Bose–Bose mixture on the triangular tube at filling 1/4 + 1/4

Each site of the infinite triangular tube (three legs, joined by a triangle of rungs at every step) holds any number of bosons a and b, with n = n_a + n_b. A site has 2 leg bonds and 2 rung bonds.
H = −Σ_leg K_ij − 2 Σ_rung K_ij + Σ u_i, with K_ij = a_i†a_j + ¼b_i†b_j + h.c. and u = 5n_a(n_a − 1) + 10n_b(n_b − 1) − (5/2)n_a n_b.
Bound e, the lowest energy per site at mean density ⟨n_a⟩ = 1/4 and ⟨n_b⟩ = 1/4.

Bounds and percentage ranges are rounded outwards (lower ends down, upper ends up). Gaps and other percentages come from the printed numbers.

Anderson's bound writes H as a sum of overlapping cluster Hamiltonians h, each at least its lowest level. A chemical potential handles the density: replacing u by v = u + 6n_a + 2.85n_b shifts e by 2.2125. Each h conserves N = Σ n, so small N can be diagonalized (levels at or near the minimum are rounded down, to certified floors). For the tail of large N, h is bounded by a sum of one-site floors, since K_ij ≤ κ_i + κ_j with κ = n_a + ¼n_b, and minimizing over the composition gives u ≥ (155/56)n² − 5n_a − 10n_b. Of the coefficients of n_a and n_b, the lower is used for n.
A leg bond has h = −K₁₂ + (1/6)(v₁ + v₂). On |a, b⟩, |ab, 0⟩ (symmetrized) it is [1.475, −5/4; −5/4, 127/120]. For N = 0…6 the lowest levels, with their (N_a, N_b), are 0, −0.0001 (1, 0), −0.0006 (1, 1), 0.459 (1, 2), 0.709 (2, 2), 1.779 (3, 2), 3.647 (4, 2). For whole n the floor is (155/336)n² − (173/120)n ≥ 2n − 447/70 on each end, so h ≥ 2N − 447/35, which is at least 1.2285 from N = 7 on.
A rung bond has 2 times the h of a leg bond.
So e ≥ −2.2125 − 0.0006 − 0.0012 ≥ −2.215.

Trial states bound e from above. The best Gutzwiller product of one-site states that was found has probabilities P(0), P(1), … ≈ 0.595, 0.314, 0.086, 0.005, <0.001, … with |⟨a⟩| = 0.48 and |⟨b⟩| = 0.44. From its unrounded amplitudes, on-site energy −0.1096 and hopping −1.6925 give e ≤ −1.802. Products of clusters of 2 sites, holding 1/6 of the leg bonds and 1/3 of the rung bonds, give −1.813. Matrix-product states of bond dimension 2, 4 and 8 give −1.854, −1.877 and −1.883.

In the table, a cluster's bonds first have equal weights within a class, each with its share of its ends. Then each u, n_a, n_b and bond gets its own weight. The chemical potential is optimized for every entry. Sectors up to the listed N (lower for a row's smaller clusters) are certified one by one, on symmetric states, which hold the lowest level by Perron–Frobenius. Gaps from the reweighted bounds to −1.883 are relative to T = 1.73, the size of the hopping energy in the matrix-product state.
clusters | sites | N ≤ | states in the largest sector | e ≥ (equal) | e ≥ (reweighted) | gap | seconds
bonds | 2, 2 | 18 | 50 | −2.214 | −2.214 | 19% | 2
pairs of adjacent bonds of one class | 3, 3 | 11 | 300 | −2.121 | −2.117 | 14% | 4
triangles + leg bonds | 3, 2 | 11 | 104 | −2.181 | −2.134 | 15% | 1
4-rings | 4 | 14 | 3600 | −2.072 | −2.072 | 11% | 3

At the optimum the 4-site cluster has N = 2, and P(n) ≈ 0.597, 0.307, 0.096, <0.001, …, against 0.595, 0.313, 0.089, 0.003, <0.001, … in the matrix-product state. Thus −2.072 ≤ e ≤ −1.883, and the Gutzwiller bound is too high by 4.6% to 16% of T.

With the hopping scaled by s, using reweighted pairs of adjacent bonds of one class:
s | e ≥ | Gutzwiller e ≤
1/4 | −0.815 | −0.667
1/2 | −1.215 | −0.991
3/4 | −1.660 | −1.385
5/4 | −2.579 | −2.229
3/2 | −3.043 | −2.664
2 | −3.975 | −3.546
As e is concave in s, the true hopping energy at s = 1 is at least (−3.975 + 1.883)/1 = −2.092 and at most (−1.883 + 0.815)/0.75 = −1.424.